Handy–Bessis bounds for a planar rotor in the potential −6 cos φ + 3 cos 2φ

A planar rotor has H = n² + V in units of its rotational constant, with V = −6 cos φ + 3 cos 2φ and n = −i d/dφ on functions of period 2π. V has local minima of −4.50 at φ ≈ ±1.05; a local maximum of −3.00 at φ = 0; a local maximum of 9.00 at φ = π. Bound the lowest level, E₀.

Bounds, including derived ones, are rounded outwards (lower ones down, upper ones up). Widths come from the printed numbers.

The lowest state has no node, so cₜ = ∫ψ cos tφ dφ are the moments of a positive measure. For a test function h, (H − E)h = R with
  R = −h″ + (−6 cos φ + 3 cos 2φ − E)h.
At E = E₀, ∫Rψ dφ = 0. Taking h = cos tφ gives
  1.5cₜ₊₂ − 3cₜ₊₁ + [t² − E]cₜ − 3cₜ₋₁ + 1.5cₜ₋₂ = 0
With c₀ = 1, in terms of E and c₁,
  c₂ = (E + 6c₁)/3
  c₃ = (6 + 2E + 7c₁ + 2Ec₁)/3
  c₄ = (27 + 4E + 2E² + 12c₁ + 24Ec₁)/9
  c₅ = (−54 − 10E + 8E² − 75c₁ + 26Ec₁ + 4E²c₁)/9
  c₆ = (−1080 − 107E − 8E² + 4E³ − 762c₁ − 552Ec₁ + 72E²c₁)/27

Their Toeplitz matrix must be positive. Where that fails, some h has R > 0, which the integral above forbids at E₀. At E = −4.05,
  h = 5 + 3 cos φ − cos 2φ
  h″ = −3 cos φ + 4 cos 2φ
  R = 9.75 − 7.35 cos φ − 2.05 cos 2φ + 7.5 cos 3φ − 1.5 cos 4φ
R is positive, with minimum 0.14 at φ ≈ ±0.956. As h > 0 too, the local energy E + R/h exceeds E, and E₀ > −4.05 (Barta).
At E = −3.248,
  h = 1159.6 + 1232 cos φ − 32 cos 2φ − 165 cos 3φ − 23 cos 4φ + 7 cos 5φ + cos 6φ
  h″ = −1232 cos φ + 128 cos 2φ + 1485 cos 3φ + 368 cos 4φ − 175 cos 5φ − 36 cos 6φ
  R = 22.3808 − 27.564 cos φ + 11.364 cos 2φ + 2.58 cos 3φ − 15.204 cos 4φ + 16.236 cos 5φ − 16.252 cos 6φ + 7.5 cos 7φ + 1.5 cos 8φ
R is positive, with minimum 0.54 at φ ≈ ±1.17. Also h > 0, so E₀ > −3.248.
At E = −3.1,
  h = −210 − 270 cos φ − 10 cos 2φ + 40 cos 3φ + cos 4φ
  h″ = 270 cos φ + 40 cos 2φ − 360 cos 3φ − 16 cos 4φ
  R = 144 − 162 cos φ − 9.5 cos 2φ + 106 cos 3φ − 115.9 cos 4φ + 57 cos 5φ + 1.5 cos 6φ
R is positive, with minimum 4.6 at φ ≈ ±0.448. Here h changes sign at φ ≈ ±2.28. Kept only where h < 0, so that hR < 0, the test function is a trial state of energy below E, so E₀ < −3.1.
At E = −3.24,
  h = −1268 − 1366 cos φ + 36 cos 2φ + 180 cos 3φ + 26 cos 4φ − 8 cos 5φ − cos 6φ
  h″ = 1366 cos φ − 144 cos 2φ − 1620 cos 3φ − 416 cos 4φ + 200 cos 5φ + 36 cos 6φ
  R = 43.68 − 70.84 cos φ + 53.64 cos 2φ − 43.8 cos 3φ + 36.74 cos 4φ − 30.92 cos 5φ + 23.76 cos 6φ − 9 cos 7φ − 1.5 cos 8φ
R is positive, with minimum 0.53 at φ ≈ ±0.679. Here h < 0, so the local energy E + R/h is below E, and E₀ < −3.24.
The table has the best bounds found as more moments are used, each with an exactly checked h. Diagonalization guides the search for E. The interval's width is relative to the first excitation energy, E₁ − E₀ ≈ 1.22.

moments up to | largest parity block | E₀ | width | seconds
harmonic 2 | 2 | [−4.51, 9.07] | 11 | 0.02
harmonic 4 | 3 | [−3.98, −2.31] | 1.4 | 0.02
harmonic 6 | 4 | [−3.33, −3.15] | 0.15 | 0.04
harmonic 8 | 5 | [−3.2469, −3.2410] | 0.0048 | 0.04
harmonic 10 | 6 | [−3.243944, −3.243847] | 8.0×10⁻⁵ | 0.04
harmonic 12 | 7 | [−3.24389598, −3.24389531] | 5.5×10⁻⁷ | 0.05
harmonic 14 | 8 | [−3.24389565, −3.24389564] | 8.2×10⁻⁹ | 0.05

E₀ is concave in the coefficient of cos 2φ in V, with slope ⟨cos 2φ⟩. The same method gives E₀ ≥ −3.2564484 at 2.9 and E₀ ≥ −3.233502 at 3.1. The chords to E₀ ≤ −3.24389564 at 3 put ⟨cos 2φ⟩ in [0.103, 0.126], and diagonalization gives 0.115.

Let E* be the lowest level for V = −6 cos φ + 1.5 cos 2φ. With test functions h,
  R = −h″ + (−6 cos φ + 1.5 cos 2φ − E)h
  0.75cₜ₊₂ − 3cₜ₊₁ + [t² − E]cₜ − 3cₜ₋₁ + 0.75cₜ₋₂ = 0
  c₂ = (2E + 12c₁)/3
  c₃ = (12 + 8E + 41c₁ + 4Ec₁)/3
  c₄ = (135 + 64E + 8E² + 336c₁ + 96Ec₁)/9
At E = −3.64,
  h = 68.8 + 87 cos φ + 21 cos 2φ − 0.3 cos 3φ − cos 4φ
  h″ = −87 cos φ − 84 cos 2φ + 2.7 cos 3φ + 16 cos 4φ
  R = 5.182 − 7.095 cos φ + 2.79 cos 2φ + 1.458 cos 3φ − 2.99 cos 4φ + 2.775 cos 5φ − 0.75 cos 6φ
R is positive, with minimum 0.076 at φ ≈ ±1.63. Also h > 0, so E* > −3.64.
At E = −3.626,
  h = −62.64 − 83 cos φ − 19 cos 2φ + cos 4φ
  h″ = 83 cos φ + 76 cos 2φ − 16 cos 4φ
  R = 7.61736 − 13.368 cos φ + 10.896 cos 2φ − 8.25 cos 3φ + 5.376 cos 4φ − 3 cos 5φ + 0.75 cos 6φ
R is positive, with minimum 0.021 at φ = 0. Here h changes sign at φ ≈ ±2.69, so E* < −3.626.
Moments up to harmonic 14 put E* in [−3.63174369, −3.63174368], and E* − E₀ in [−0.38784805, −0.38784803].